Bounds on ground-state correlations in the infinite-U Hubbard model on the chain of face-sharing octahedra at n = 1/2

Spin-½ electrons move on an infinite one-dimensional lattice with sites A, B and C in each cell, and the operators c are projected so that no site is doubly occupied. Each cell's bonds, with the far end's cell offset in brackets, are of two types:
  α (in triangles): A–B, A–C, B–C
  β (between triangles): A–B(1), A–C(1), B–A(1), B–C(1), C–A(1), C–B(1)
Each site has six bonds.

  H = −Σ_bonds t T_ij,

with T_ij = Σ_σ (c†_iσ c_jσ + h.c.) and n_i = n_i↑ + n_i↓. Here t = 1. There are n = 1/2 electrons per site, or 3/2 per cell, and e is the ground-state energy per site. What can be proved about ⟨S(A0)·S(B0)⟩ and ⟨T(A0,B0)⟩, with S_i the spin at i, and about other local means, in any ground state averaged over the translations and point symmetries of H? Sites are named by position, so B1 is site B of cell 1.

Bounds and proved ranges are rounded outwards (lower ends down, upper ends up), and a tiny safety margin can shift even round values. Percentages and ratios come from the printed numbers.

Averaging also over spin rotations changes none of the means bounded here. The state's expectation values (moments) have the given density, and obey four more kinds of constraint. Minimizing and maximizing a mean over all symmetric moments that do so is a semidefinite program, whose dual certifies the range.

Positivity: ⟨O†O⟩ ≥ 0 for every O on one bond, and for all linear combinations of the following. Operators are taken from windows: those of radius 0 to 5, counted in bonds, around the site A0 hold 1, 7, 15, 21, 27 and 33 sites. The largest supplies c_i. That of radius 1 supplies S_i; n_i; c†_i c_j; c_i c_j; ñ_i c_j; S_i c_j; S_i S_j; S_i c_l; ñ_i c_l. Here a pair i, j is a bond; l is two bonds from i; ñ_i = n_i − 2/3. Adjoints and all spin components are included. Positivity is also imposed for all O on the sites A0 B0 C0 A1 B1. These involve 715 moments and give e ≥ −1.263.

Energy: a ground state lies below every trial state. Uncorrelated sites, filled at random, have energy 0. A Fermi sea with one fixed spin direction on each site (a net spin of 0.25 per site) gives e ≤ −0.947. Matrix-product states of bond dimension 16, 40 and 100 give e ≤ −1.100, −1.137 and −1.149. So the moments' energy is held below −1.149.

Stationarity: ⟨[H, O]⟩ = 0 for every number-conserving O. A search among O of low degree gave two independent equations with no new moments.

Stability: the state is a ground state of H − μN for some chemical potential μ, so ⟨O†[H − μN, O]⟩ ≥ 0. This is imposed for linear combinations of one-site operators from the window of radius 1. Since μ is unknown, they have to conserve N. For Hermitian O it is the sum rule ⟨[O, [H, O]]⟩ ≥ 0:
  O = n(A0) gives 2⟨T(A0,B0)⟩ + 4⟨T(A0,B1)⟩ ≥ 0.

The table has the proved ranges as constraints are added, and then as some are weakened again.
constraints | ⟨S(A0)·S(B0)⟩ | ⟨T(A0,B0)⟩ | seconds
single bonds and energy | −0.376 to 0.126 | −0.852 to 1.000 | <0.1
positivity and energy | −0.145 to 0.058 | 0.146 to 0.617 | 6
+ stationarity | −0.145 to 0.058 | 0.147 to 0.617 | 6
+ stability | −0.145 to 0.058 | 0.147 to 0.617 | 6
all four, with the mean-field ceiling −0.947 | −0.172 to 0.083 | −0.031 to 0.667 | 7
no energy ceiling | −0.188 to 0.126 | −0.324 to 0.667 | 5
no energy ceiling and no stability | −0.188 to 0.126 | −0.501 to 0.667 | 4
For ⟨S(A0)·S(B0)⟩, stationarity leaves the range as it is. With no ceiling it is 1.5 times as wide. For ⟨T(A0,B0)⟩, stationarity narrows the range hardly at all. With no ceiling it is 2.1 times as wide, and there stability cuts 15% of the range.

With all constraints, the proved ranges are these, beside uncertified values.
mean | bonds apart | proved range | best trial state | mean field
⟨T(A0,B0)⟩ | 1 | 0.147 to 0.617 | 0.454 | 0.202
⟨T(A0,B1)⟩ | 1 | 0.266 to 0.501 | 0.348 | 0.372
⟨T(B0,C2)⟩ | 2 | −0.313 to 0.048 | −0.141 | −0.164
⟨T(B0,B2)⟩ | 2 | −0.296 to 0.405 | −0.007 | 0.025
⟨T(B0,B1)⟩ | 2 | −0.181 to 0.184 | 0.115 | −0.232
⟨S(A0)·S(B0)⟩ | 1 | −0.145 to 0.058 | −0.079 | 0.060
⟨S(A0)·S(B1)⟩ | 1 | −0.104 to 0.049 | −0.024 | 0.054
⟨S(B0)·S(B2)⟩ | 2 | −0.235 to 0.089 | 0.001 | 0.062
⟨S(B0)·S(B1)⟩ | 2 | −0.135 to 0.065 | −0.010 | 0.059
⟨S(B0)·S(C2)⟩ | 2 | −0.191 to 0.089 | −0.004 | 0.061
⟨n(A0) n(B1)⟩ | 1 | 0.153 to 0.283 | 0.224 | 0.215
⟨n(A0) n(B0)⟩ | 1 | 0.168 to 0.305 | 0.219 | 0.240
⟨n(B0) n(B1)⟩ | 2 | 0.155 to 0.335 | 0.243 | 0.237
⟨n(B0) n(C2)⟩ | 2 | 0.116 to 0.367 | 0.243 | 0.243
⟨n(B0) n(B2)⟩ | 2 | 0.117 to 0.380 | 0.246 | 0.250

The sign of the spin correlation is left open for ⟨S(A0)·S(B0)⟩, ⟨S(A0)·S(B1)⟩, ⟨S(B0)·S(B2)⟩, ⟨S(B0)·S(B1)⟩ and ⟨S(B0)·S(C2)⟩. The ranges exclude the mean-field value of ⟨T(B0,B1)⟩, ⟨S(A0)·S(B0)⟩ and ⟨S(A0)·S(B1)⟩. The energy itself is known to 9.9% of the 1.149 gained over the uncorrelated sites: −1.263 ≤ e ≤ −1.149.